Can H₇⁶⁺ as a piece of the triangular lattice hold together at any size?

Nuclei 1–7, each of charge 1, are fixed in the xy plane at (0,1), (1,0), (1,2), (3,0), (3,2), (5,0) and (5,2), with x in units of 0.5a and y in units of 0.5a√3. An electron in ℝ³, at distances r₁, …, r₇ from them, has H = −½Δ − 1/r₁ − … − 1/r₇ in atomic units. Does its ground energy E(a), plus the nuclear repulsion, ever fall below hydrogen's −0.5? If the charges are multiplied by t, below which t* does some size fall under the scaled atom's −0.5t²?

Bounds are rounded outwards (lower ones down, upper ones up), with coefficients of −1/a² rounded up and sizes after "up to" rounded down. The gap comes from the printed bounds.

The point group C₂v makes the sites within {2,3}, {4,5} and {6,7} equivalent. The repulsion is u/a with u = 6/1 + 5/1.73 + 6/2 + 4/2.65, which with exact distances is between 13.3 and 13.4. So H₇⁶⁺ can be bound only where B = a(−0.5 − E) exceeds u.

Large a. For any vector field F, ‖∇ψ + Fψ‖² ≥ 0 shows that E is above the least value of W = potential + ½div F − ½F². Take F radial, of size Z(1 − r²/(0.5a)²), within 0.5a of each nucleus Z, and zero elsewhere. There the other charges Z′, at distances xa, attract by at most Φ/a + Gr/a², with Φ = Σ Z′/x and G = Σ Z′/(x(x − 0.5)). So W ≥ −Z²/2 − Φ/a − Gr/a² + (Z²r²/2 − 2Zr)/(0.5a)². Minimizing over r leaves −Z²/2 − Φ/a − (2 + 0.25G/Z)²/(0.5a²). Outside, W is harmonic, and it jumps up on leaving a sphere, so it is no lower. With exact distances and Φ and G rounded up, E is above the least of these:
site 1: Φ = 2/1 + 2/1.73 + 2/2.65 ≈ 3.92 and G = 2/(1×0.5) + 2/(1.73×1.23) + 2/(2.65×2.15) ≈ 5.29, giving −0.5 − 3.92/a − 22.1/a²;
site 2: Φ = 2/1 + 1/1.73 + 2/2 + 1/2.65 ≈ 3.96 and G = 2/(1×0.5) + 1/(1.73×1.23) + 2/(2×1.5) + 1/(2.65×2.15) ≈ 5.32, giving −0.5 − 3.96/a − 22.2/a²;
site 4: Φ = 2/1 + 2/1.73 + 2/2 ≈ 4.16 and G = 2/(1×0.5) + 2/(1.73×1.23) + 2/(2×1.5) ≈ 5.61, giving −0.5 − 4.16/a − 23.2/a²;
site 6: Φ = 1/1 + 1/1.73 + 2/2 + 2/2.65 ≈ 3.34 and G = 1/(1×0.5) + 1/(1.73×1.23) + 2/(2×1.5) + 2/(2.65×2.15) ≈ 3.49, giving −0.5 − 3.34/a − 16.6/a².

Small a. E rises with a (Lieb–Simon) from the united atom's −24.5, so B ≤ u up to a = 13.3/24 ≥ 0.55. Birman–Schwinger floors carry that on. They keep 2 shells of Sturmians a site, and overstate the attraction by giving all later shells the next one's strength, 1/3:
E(0.55) ≥ −7.81 covers a ≤ 13.3/7.31, so up to 1.8.
E(1.8) ≥ −4.64 covers a ≤ 13.3/4.14, so up to 3.2.
From 3.2 on, the large-a formula gives B ≤ 11.5 ≤ 13.3. So no size of this H₇⁶⁺ is bound. With 1 shell the steps only get to 1.7. It takes 2 steps with 2 shells (30 ms) and 2 steps with 3 shells (30 ms).

Charges times t, at size a/t, have t² times the energy and t³ times the repulsion, so t* = sup B/u. (Below it the cluster beats one atom and bare nuclei, though it may still break up in other ways.) The floors below use 11 shells, or where starred Neumann bracketing with a sphere around each nucleus. Between rows E rises, and a²E lies above its chord, being a minimum of functions linear in a. That gives a ceiling on B throughout the stretch from the row before. The last column, from Gaussians, is uncertified.
a | E ≥ | B ≤ | B ≤, throughout | B ≈
0.5 | −8.036 | 3.77 | 4.02 | 3.77
1 | −4.842 | 4.35 | 4.35 | 4.34
1.5 | −3.514 | 4.53 | 4.53 | 4.52
2 | −2.783 | 4.57 | 4.57 | 4.55
2.5 | −2.321 | 4.56 | 4.58 | 4.53
3 | −2.006 | 4.52 | 4.56 | 4.48
4 | −1.615 | 4.46 | 4.53 | 4.35
5 | −1.400 | 4.50 | 4.52 | 4.25
6 | −1.283 | 4.70 | 4.70 | 4.19
8 | −1.183 | 5.47 | 5.47 | 4.16
10 | −1.139* | 6.39 | 6.39 | 4.16
12 | −0.9992* | 6.00 | 6.39 | 4.16
Beyond 12, the large-a formula gives B ≤ 6.1. At a = 2 a Sturmian trial function has E ≤ −2.768, so B reaches 4.53. The ceiling 6.39 comes from 10 ≤ a ≤ 12, where B is really about 4.16, so most of the slack there is in the floors. So 4.53/13.4 ≤ t* ≤ 6.39/13.3, or t* is in [0.338, 0.481], a gap of 42% of the lower end.